Stretching zero-point energy of the methyl anion

Consider the 3 bonds of the methyl anion (SMILES [CH3-]), leaving out all other motion: 1, 2 and 3 are C–H (1.109 Å, a = 2.04 Å⁻¹). With Δrᵢ a bond's extension and aᵢ its Morse parameter, let xᵢ = aᵢΔrᵢ ∈ ℝ, pᵢ = −i∂/∂xᵢ and yᵢ = 1 − exp(−xᵢ). Wilson's kinetic matrix and B3LYP/def2-TZVPPD force constants, rounded and without couplings under 0.4%, give symmetric matrices g and f. In cm⁻¹, H = p·gp + y·fy, with

p·gp = 75.5(p₁² + p₂² + p₃²) − 3(p₁p₂ + p₁p₃ + p₂p₃),
y·fy = 27600(y₁² + y₂² + y₃²) + 450(y₁y₂ + y₁y₃ + y₂y₃).

Bound its lowest eigenvalue E. All claims are about this model, not about experiment.

Bounds, including any figure marked "at least" or "at most", are rounded outwards (lower ones down, upper ones up); within lower bounds, ε and d·η/2 are rounded up, and the bonds' energies down. The percentages below come from the printed numbers.

Uncoupled, each bond would be a Morse oscillator with energy √(gᵢᵢfᵢᵢ) − gᵢᵢ/4, in all 3·1424.66232 = 4273.98696. Since |2gᵢⱼpᵢpⱼ| ≤ ε(gᵢᵢpᵢ² + gⱼⱼpⱼ²) for ε = |gᵢⱼ|/√(gᵢᵢgⱼⱼ), and likewise for f, paying for the cross terms leaves the shares (0.96, 0.96, 0.96) of the gᵢᵢ and (0.982, 0.982, 0.982) of the fᵢᵢ. So E ≥ 3·1383.46 = 4150.38, and with one quantum in bond 1 the next level is at least 6808.59.

Completing a square with any vector field F(x) gives p·gp ≥ div F − F·g⁻¹F. Take F = N(y − η) for a matrix N with diagonal d, so that div F = Σdᵢ(1 − yᵢ), and put η = f⁻¹d/2. What remains is a quadratic form, and

E ≥ tr N − d·η/2 whenever f − Nᵀg⁻¹N ⪰ 0.

For N = diag(1426, 1426, 1426) that matrix has the pivots 645, 485, 6.14, and E ≥ 4278 − 54.38. The choice N = √(gf) makes the matrix vanish. Its trace is half the sum of the harmonic frequencies 2852.1, 2903.7, 2903.7, which before their rounding is at least 4329.7567. It has d = (1443.25, 1443.25, 1443.25) and η = (0.0257, 0.0257, 0.0257), whose unrounded values give d·η/2 ≤ 55.6946. A rounded version that passes the test exactly is N = [1443.25, −8.6, −8.6; −8.6, 1443.25, −8.6; −8.6, −8.6, 1443.25], which gives 4274.055.

From above, take the product of exp(−bᵢ(1 − mᵢ)xᵢ + bᵢyᵢ), with b = (19.12, 19.12, 19.12) and means ⟨y⟩ = m = (0.0257, 0.0257, 0.0257). Its energy is 2109.691 (kinetic) + 2109.624 (variances) + 55.580 (m·fm). Ritz's method multiplies it by polynomials in y. Each distance below is to the best opposite bound, 4274.069690 or 4274.069692, relative to the anharmonic correction 55.6946.

method | bound | distance | time
N diagonal | ≥ 4223.62 | 91% | 20 ms
N full (9 entries) | ≥ 4274.0621 | 0.014% | 1 ms
degree 0 (1 function) | ≤ 4274.90 | 1.5% | 20 ms
degree 2 (10 functions) | ≤ 4274.085 | 0.027% | 20 ms
degree 4 (35 functions) | ≤ 4274.069720 | 5.4×10⁻⁵% | 20 ms
degree 6 (84 functions) | ≤ 4274.069692 | 3.6×10⁻⁶% | 30 ms

Temple's inequality, with the variance 0.002617 at degree 6 and the next level's bound 6808.59, gives E ≥ 4274.069690. That beats the full N. So 4274.069690 ≤ E ≤ 4274.069692 for the methyl anion, and the uncoupled value is too low by at least 0.082.

Relative to the diagonal, bonds 1 and 2 are coupled by −0.020 in g and 0.008 in f, and their y's have correlation −0.014 in the Ritz state. Ignoring it in every pair costs at most 51 from below (N diagonal) and at most 0.84 from above (a product).

For other masses, recalculate the full N, and the Ritz value at degree 6 with b and m adapted to the new g. A deuteron on bond 1 makes g₁₁ = 40.72 and 3898.9947 ≤ E ≤ 3899.0030.

Gaps and ratios use the printed bounds unless stated. Intermediate decimals and uncertified values are each rounded from full precision. The final lower bound is from Temple's inequality. The rounded N that is printed proves less.